Stability against breakup of an exciton on a neutral donor with hole mass 1.5 and electron masses 5 and 1 in a plane

Four point charges move in a continuous plane, with H = Σ pᵢ²/2mᵢ + Σᵢ<ⱼ qᵢqⱼ/rᵢⱼ and ħ = 1. Particles 1 to 4 have charges +1, −1, +1, −1 and masses ∞, 5, 1.5, 1. E is the bottom of the spectrum. Labels such as 12 name groups of particles. Is there a bound state, and by how much?

All bounds are rounded outwards (lower ones down, upper ones up). Percentages come from the printed numbers and, except the first trial function's, are rounded down.

By the HVZ theorem the continuum starts at the lowest breakup into two fragments. A trial energy proves binding only against lower bounds on those. A fragment with no attraction counts as 0, and a pair with attraction −g/r and ν = 1/mᵢ + 1/mⱼ has −2g²/ν. Triples are bounded below by a verified local energy (Barta) or by their pairs. Upper bounds come from Gaussians or from their own breakups. Rounded outwards:
12: g = 1, ν = 0.2, energy −10
14: g = 1, ν = 1, energy −2
23: g = 1, ν = 13/15, energy [−2.307693, −2.307692]
34: g = 1, ν = 5/3, energy −1.2
123: [−10.019120, −10.000000], not shown to be below its pair 12
124: [−10.015920, −10.000000], not shown to be below its pair 12
134: [−2.041460, −2.029039], at least 1.4% below its pair 14
234: [−2.317260, −2.310143], at least 0.10% below its pair 23

The breakups are:
fragments | their charges | energy
12 + 34 | 0, 0 | −11.2
124 + 3 | −1, +1 | [−10.015920, −10.000000]
123 + 4 | +1, −1 | [−10.019120, −10.000000]
14 + 23 | 0, 0 | [−4.307693, −4.307692]
234 + 1 | −1, +1 | [−2.317260, −2.310143]
134 + 2 | +1, −1 | [−2.041460, −2.029039]
13 + 24 | +2, −2 | 0
The lowest is 12 + 34.

A first trial function is exp(−Σ aᵢⱼrᵢⱼ²), with a₁₂ = 39, a₁₄ = 0.011, a₂₃ = 0.014, a₃₄ = 0.56 and the rest zero. Its kinetic energy is Σaν ≈ (39 × 0.2 + 0.011 × 1 + 0.014 × 13/15 + 0.56 × 5/3) ≈ 8.76. Each ⟨1/r⟩ is √(2π/Ω), where Ω is the pair's resistance in a network of conductances aᵢⱼ: Ω₁₂ = 0.02564, Ω₁₃ = 40.35, Ω₁₄ = 40.56, Ω₂₃ = 40.35, Ω₂₄ = 40.56, Ω₃₄ = 1.766. The potential energy is −15.65 + 0.3946 − 0.3936 − 0.3946 + 0.3936 − 1.886 ≈ −17.54. The total, about −8.78, is 22% short of −11.200000.

Sums of such Gaussians, with every aᵢⱼ locally optimized as a random search adds terms, under a growing cap on their widths, give in ball arithmetic the upper bounds U. Margins are relative, and rounded down.
Gaussians | U | margin below −11.200000 | seconds
1 | −8.7890 | −21.6% | 0.07
3 | −10.8025 | −3.55% | 0.2
8 | −11.1494 | −0.452% | 0.7
20 | −11.196072 | −0.0351% | 1.3
60 | −11.199719 | −0.00251% | 2.4
200 | −11.200043 | 3.83×10⁻⁴% | 9.2

U first passes −11.200000 with 200 Gaussians. The system is bound, by at least 4.30×10⁻⁵. A separate splitting of H into triples gives E ≥ −11.412, so the binding energy is at most 0.212.

In the last trial state (⟨1/r⟩ is rounded so as to raise the energy, and ⟨r⟩ is uncertified):
pairs | qᵢqⱼ | ⟨1/r⟩ | ⟨r⟩ | ⟨r⟩ of the pair alone
12 | −1 | 19.998 | 0.100 | 0.100
13 | +1 | 0.10180 | 24.4 | –
14 | −1 | 0.10240 | 24.4 | 0.500
23 | −1 | 0.10273 | 24.4 | 0.433
24 | +1 | 0.10156 | 24.4 | –
34 | −1 | 2.3999 | 0.833 | 0.833